Weighted Anderson clusters for the spin-½ Heisenberg ladder with unequal diagonals

Each cell n ∈ ℤ has spins aₙ and bₙ of length ½ (ħ = 1), and

H = Σₙ [aₙ·aₙ₊₁ + bₙ·bₙ₊₁ + 0.5 aₙ·bₙ + 0.25 aₙ·bₙ₊₁ + 0.75 bₙ·aₙ₊₁].

Bound the ground-state energy per cell, e, by sharing each coupling among its copies in a finite cluster, equally and then optimally.

Gaps come from the printed, rounded bounds.

If the translates of K add up to H, then e is at least K's lowest level. All bounds are verified and rounded outwards. On the consecutive sites a₁, b₁, a₂, b₂ (written a₁…b₂), equal shares give

K = a₁·a₂ + b₁·b₂ + (1/4) (a₁·b₁ + a₂·b₂ + a₁·b₂) + (3/4) b₁·a₂.

For total spin 0, with a₁ + b₁ of length 0 or 1, the matrix is [[−3/8, −√3/4], [−√3/4, −11/8]]. The sectors of K begin at −(7 + 2√7)/8 ≈ −1.5364 for total spin 0 (2 multiplets), −0.701 for 1 (3) and 0.875 for 2 (1). So e ≥ −1.537.

On a₁…b₃, equal shares give

K = (1/2) (a₁·a₂ + a₂·a₃ + b₁·b₂ + b₂·b₃) + (1/6) (a₁·b₁ + a₂·b₂ + a₃·b₃) + (1/8) (a₁·b₂ + a₂·b₃) + (3/8) (b₁·a₂ + b₂·a₃).

The sectors of K begin at −0.999 for total spin 0 (5 multiplets), −1.0783 for 1 (9), −0.269 for 2 (5) and 0.875 for 3 (1). So e ≥ −1.079.

The lowest multiplet has ⟨a₁·a₂⟩ = −0.472 and ⟨a₂·a₃⟩ = −0.450; ⟨b₁·b₂⟩ = −0.450 and ⟨b₂·b₃⟩ = −0.472; ⟨a₁·b₁⟩ = 0.211, ⟨a₂·b₂⟩ = 0.175 and ⟨a₃·b₃⟩ = 0.211. To first order, moving part of a positive coupling to a copy with a higher mean raises the level, though the joint optimum need not follow this for every copy. Optimizing and rounding gives

K = 0.512 a₁·a₂ + 0.488 a₂·a₃ + 0.488 b₁·b₂ + 0.512 b₂·b₃ + 0.27 a₁·b₁ − 0.04 a₂·b₂ + 0.27 a₃·b₃ + 0.125 a₁·b₂ + 0.125 a₂·b₃ + 0.375 b₁·a₂ + 0.375 b₂·a₃.

The sectors of K begin at −1.0722 for total spin 0, −1.0723 for 1, −0.269 for 2 and 0.875 for 3. So e ≥ −1.073.

Matrix-product states of bond dimension χ give e ≤ −0.816 (χ = 2), −0.960 (χ = 4), −0.984 (χ = 8), −0.988 (χ = 16) and −0.989 (χ = 32 to 48). For 12 of the 21 clusters tried, picked by their results, the table has the lower bound with equal shares, that level's total spin, and the bound with optimized shares. A gap is the distance to −0.989 as a fraction of |e| ≈ 0.989.

cluster | spins | states | equal shares | total spin | gap | optimized | gap | time
a₁…b₂ | 4 | 16 | −1.537 | 0 | 55% | −1.537 | 55% | 0.02 s
a₁…a₃ | 5 | 32 | −1.291 | ½ | 31% | −1.285 | 30% | 0.04 s
a₁…b₃ | 6 | 64 | −1.079 | 1 | 9.1% | −1.073 | 8.5% | 0.03 s
a₁…a₄ | 7 | 128 | −1.112 | ½ | 12% | −1.068 | 8.0% | 0.04 s
a₁…b₄ | 8 | 256 | −1.129 | 0 | 14% | −1.067 | 7.9% | 0.1 s
a₁…a₅ | 9 | 512 | −1.088 | ½ | 10% | −1.038 | 5.0% | 0.3 s
a₁…b₅ | 10 | 1024 | −1.044 | 1 | 5.6% | −1.018 | 2.9% | 0.6 s
a₁…a₆ | 11 | 2048 | −1.062 | ½ | 7.4% | −1.016 | 2.7% | 1 s
a₁…b₆ | 12 | 4096 | −1.060 | 0 | 7.2% | −1.016 | 2.7% | 5 s
b₁…a₇ | 12 | 4096 | −1.077 | 0 | 8.9% | −1.015 | 2.6% | 10 s
a₁…a₇ | 13 | 8192 | −1.050 | ½ | 6.2% | −1.008 | 1.9% | 11 s
a₁…b₇ | 14 | 16384 | −1.028 | 1 | 3.9% | −1.002 | 1.3% | 19 s

So −1.002 ≤ e ≤ −0.989. The lower bound comes from the row a₁…b₇, by a separate certificate that is not printed. Optimized, a₁…b₅ already beats the −1.028 of 14 spins with equal shares. On a₁…a₆ optimizing gains 0.046. With the rest kept equal, reweighting aₙ·aₙ₊₁ and bₙ·bₙ₊₁ alone recovers 37% of the unrounded gain; aₙ·bₙ alone, 14%; aₙ·bₙ₊₁ alone, 3%; bₙ·aₙ₊₁ alone, 22% (separate gains need not add up).

On a₁…b₇, the rounded shares below, listed from left to right, prove e ≥ −1.003. This cluster's −1.002 in the table above uses the shares before rounding. At the optimum, some state of the lowest level gives all copies of a term one mean. The means are uncertified.

term | copies' means at equal shares | new shares | common mean at the optimum | trial state
aₙ·aₙ₊₁ | −0.55, −0.35, −0.41, −0.41, −0.35, −0.53 | 0.06, 0.16, 0.24, 0.26, 0.2, 0.08 | −0.410 | −0.398
bₙ·bₙ₊₁ | −0.53, −0.35, −0.41, −0.41, −0.35, −0.55 | 0.08, 0.2, 0.26, 0.24, 0.16, 0.06 | −0.410 | −0.398
aₙ·bₙ | 0.18, 0.17, 0.21, 0.20, 0.21, 0.17, 0.18 | 0.05, 0.06, 0.09, 0.1, 0.09, 0.06, 0.05 | 0.201 | 0.204
aₙ·bₙ₊₁ | −0.16, −0.16, −0.18, −0.18, −0.16, −0.16 | 0.03, 0.04, 0.05, 0.06, 0.04, 0.03 | −0.174 | −0.168
bₙ·aₙ₊₁ | −0.26, −0.29, −0.32, −0.32, −0.29, −0.26 | 0.04, 0.13, 0.2, 0.21, 0.13, 0.04 | −0.319 | −0.338

Periodic rings have the uncertified energies per cell −1.0144 for 6 cells (below [−1.002, −0.989]), −0.9682 for 7 (above) and −1.0000 for 8 (inside).

With coupling J on bₙ·aₙ₊₁, the cluster a₁…b₃ has these rounded best shares. The upper bounds use χ ≤ 16.

J | equal-share bound | shares of aₙ·aₙ₊₁ | bₙ·bₙ₊₁ | aₙ·bₙ | aₙ·bₙ₊₁ | bₙ·aₙ₊₁ | e ≥ | e ≤
0.375 | −1.030 | 0.5, 0.5 | 0.5, 0.5 | 0.12, 0.26, 0.12 | 0.125, 0.125 | 0.1875, 0.1875 | −1.008 | −0.895
1.125 | −1.213 | 0.555, 0.445 | 0.445, 0.555 | 0.39, −0.28, 0.39 | 0.125, 0.125 | 0.5625, 0.5625 | −1.209 | −1.144
1.5 | −1.395 | 0.62, 0.38 | 0.38, 0.62 | 0.49, −0.48, 0.49 | 0.125, 0.125 | 0.75, 0.75 | −1.393 | −1.344
2.25 | −1.849 | 0.5, 0.5 | 0.5, 0.5 | 1/6, 1/6, 1/6 | 0.125, 0.125 | 1.125, 1.125 | −1.849 | −1.820